Be³⁺ in a trap and in an electric field of 0.8, m = 2: finding a lower bound with a short, complete proof

An electron moves at distance r from a nucleus of charge 4 fixed at the origin. A harmonic trap of frequency 0.6 is centred on the origin. An electric field of 0.8 is parallel to z. E is the lowest level with angular momentum 2 about the z axis. In atomic units
  H = −∇²/2 + V, with V = −4/r + 4z/5 + 9r²/50.
A large variational calculation gives a computed E, which guides the searches but is not used in the proofs. The task is to prove a lower bound without a basis set, and to find an upper bound.

The configurations are |z| ≤ r. The lowest state is unique and has no nodes beyond those that its symmetry forces, so it is χ times a function of r and z, where χ = (x + iy)². As ∇²χ = 0, ∇²(χf) = χΔf, where Δf = ∇²f + 2∇χ·∇f/χ. Then
  |∇r|² = 1, |∇z|² = 1, ∇r·∇z = z/r, Δr = 6/r, Δz = 0.

The local energy of φ = χ exp(−S) is
  W = Hφ/φ = V + ΔS/2 − |∇S|²/2.
For any state ψ of this form, integration by parts gives ⟨ψ|H − W|ψ⟩ = ∫|∇ψ − ψ∇φ/φ|²/2 ≥ 0, so E ≥ inf W (Barta's inequality). Here S must be finite inside the region. It may have cusps, but no kink across a surface, which would add a delta function to W. To be checked by hand, the proof must be short, so allow at most 20 terms in the numerator of W minus a constant, as one fraction in r and z. Limits are for ε → 0⁺. Proved bounds are rounded outwards.

A beam search adds simple terms to S one at a time, within that limit, with constants sized from the variational calculation. At each step it keeps up to three forms of S, judged by their gap to the computed E and the length of the numerator, and in all it tries about 60. The steps below retrace the start of the winning form, and show in hindsight that all but the last fall short of the final bound. Each new term is compared with others that are picked afterwards, from those that do clearly worse, or from the best few of those that are too long for the search.

Start with S = αr + βz, for which
  W = (3α − 4)/r − α²/2 − β²/2 − αβz/r + 4z/5 + 9r²/50.
A search over simple configurations finds a few that bound inf W from above.
  At r = 3, z = −3 (along −z), W is W₁ = −α²/2 + αβ − β²/2 + α − 317/150.
  At r = 1, z = 1 (along +z), W is W₂ = −α²/2 − αβ − β²/2 + 3α − 151/50.
So inf W ≤ 2W₁/3 + W₂/3 = −α²/2 + αβ/3 − β²/2 + 5α/3 − 1087/450 = −3071/3600 − (3α − β − 5)²/18 − (8β − 5)²/144. Whatever the coefficients, that is at most −0.85.

Some candidates for a term γf, with all the coefficients optimized (computed):
  f | terms in the numerator | best γ | inf W
  ln(10 + r²) | 13 | 2.2 | −0.84
  z²/(2 + r) | 23 | −0.20 | −0.63
  ln(5 + r) | 10 | −8.6 | −0.83
  z² | 7 | −0.054 | −0.65
  r²/(5 + r) | 14 | 1.2 | −0.83
  z³/r² | 11 | no gain (meaning under about 1% of what is left to gain)
Another candidate within the limit, z²/r, does better at this step. But the winning form has f = z², for which Δf = 2, so that S = αr + βz + γz².
The winning form has two more terms, r² and ln(2 + r − z), which raise inf W to about −0.454 (computed). But no short proof is found beyond this step, so stop here.
This step's optimum has α ≈ 1.90, β ≈ 0.765 and γ ≈ −0.0544. To leave room to round the coefficients, aim for E ≥ −0.67. No short proof of that is found, so settle for E ≥ −0.7. The best bound proved along the way is E ≥ −0.48, with S = 16r/25 + 6z/5 + 6r²/25 + 3 ln(2 + r − z)/2, but its proof is not short enough to check by hand.

Round the coefficients to fractions one at a time, optimizing the rest again. Repeat with larger denominators, and keep the shortest proof found. With S = 2r + 19z/25 − z²/20,
  ∂S/∂r = 2
  ∂S/∂z = 19/25 − z/10
  ΔS = 12/r − 1/10
Multiply W + 0.7 by D = 5000r, which is positive, one part at a time:
  D(V + 0.7) = −20000 + 3500r + 4000rz + 900r³
  DΔS/2 = 30000 − 250r
  D|∇S|²/2 = 10000r + 200z(38 − 5z) + r(38 − 5z)²
    = 11444r + 7600z − 380rz − 1000z² + 25rz²
  N = D(W + 0.7) = 10000 − 8194r − 7600z + 4380rz + 1000z² + 900r³ − 25rz²
Put z = 2rv − r, with r ≥ 0 and 0 ≤ v ≤ 1. Then
  N = 10000 − 594r − 3380r² − 15200rv + 875r³ + 4760r²v + 100r³v + 4000r²v² − 100r³v²
    Its terms come closest to cancelling near r = 1.2, v = 1, so try simple squares, including some that are small there, and choose among them by linear programming:
    = 2(135 + 4r)(6 − 2r − 3rv)² + 63r(8 − 3r − 5v)² + 30r(1 − v²)(7 − 3r)² + 6(2 − 3rv)²(7 + 2r) + r(1 − v)(41 + 6r + 105v + 6r² + 68rv + 10r²v) + 112 + 7r + 10r²
In the final forms, every term is a product of squares and of factors that are nonnegative in the allowed ranges, so W ≥ −0.7 everywhere, and E ≥ −0.7.

For an upper bound, try ψ = χP exp(−S), with S = αr and P a polynomial. With the parameters optimized (computed), a constant polynomial gives −0.037. Add up to three more terms, one at a time, for as long as each closes at least 5% of the gap to the computed E and leaves the working short.
For the first of them, eight candidates are tried. The best, and a few of those that do clearly worse, would give:
  r: −0.071
  z: −0.298
  rz²: −0.041
  r²z: −0.159
Keep z.
The other seven are tried for the next term, and are listed in the same way:
  r²: −0.299
  r: −0.305
  z²: −0.359
  r³: −0.301
  r²z: −0.305
Keep z².
The other six are tried for the next term, and are listed in the same way:
  r³: −0.375
  r: −0.359
  r²: −0.369
  rz²: −0.370
Keep r³.

Take S = 9r/5 and P = 80 − 61z + 21z² − r³. By the variational principle E ≤ ⟨WP² + |∇P|²/2⟩/⟨P²⟩, where ⟨X⟩ is the mean of X with weight |χ|² exp(−2S). Here
  W = V + ΔS/2 − |∇S|²/2 = 7/(5r) − 81/50 + 4z/5 + 9r²/50
  P² = 6400 − 9760z + 7081z² − 160r³ − 2562z³ + 122r³z + 441z⁴ − 42r³z² + r⁶
  |∇P|²/2 = 3721/2 − 2562z + 183rz + 882z² − 126rz² + 9r⁴/2
Averaged over directions with weight |χ|², z → 0, z² → r²/7, z³ → 0, z⁴ → r⁴/21 and z⁵ → 0. The radial integral has the weight r⁶, with r from 0 to ∞. Every integrand is then a polynomial times an exponential, and ∫rⁿ exp(−kr) = n!/kⁿ⁺¹.
With the exact means, ⟨P²⟩ ≈ 9428 and ⟨WP² + |∇P|²/2⟩ ≈ −3506, which proves E ≤ −0.371.

Together, −0.7 ≤ E ≤ −0.371, a window of 0.329.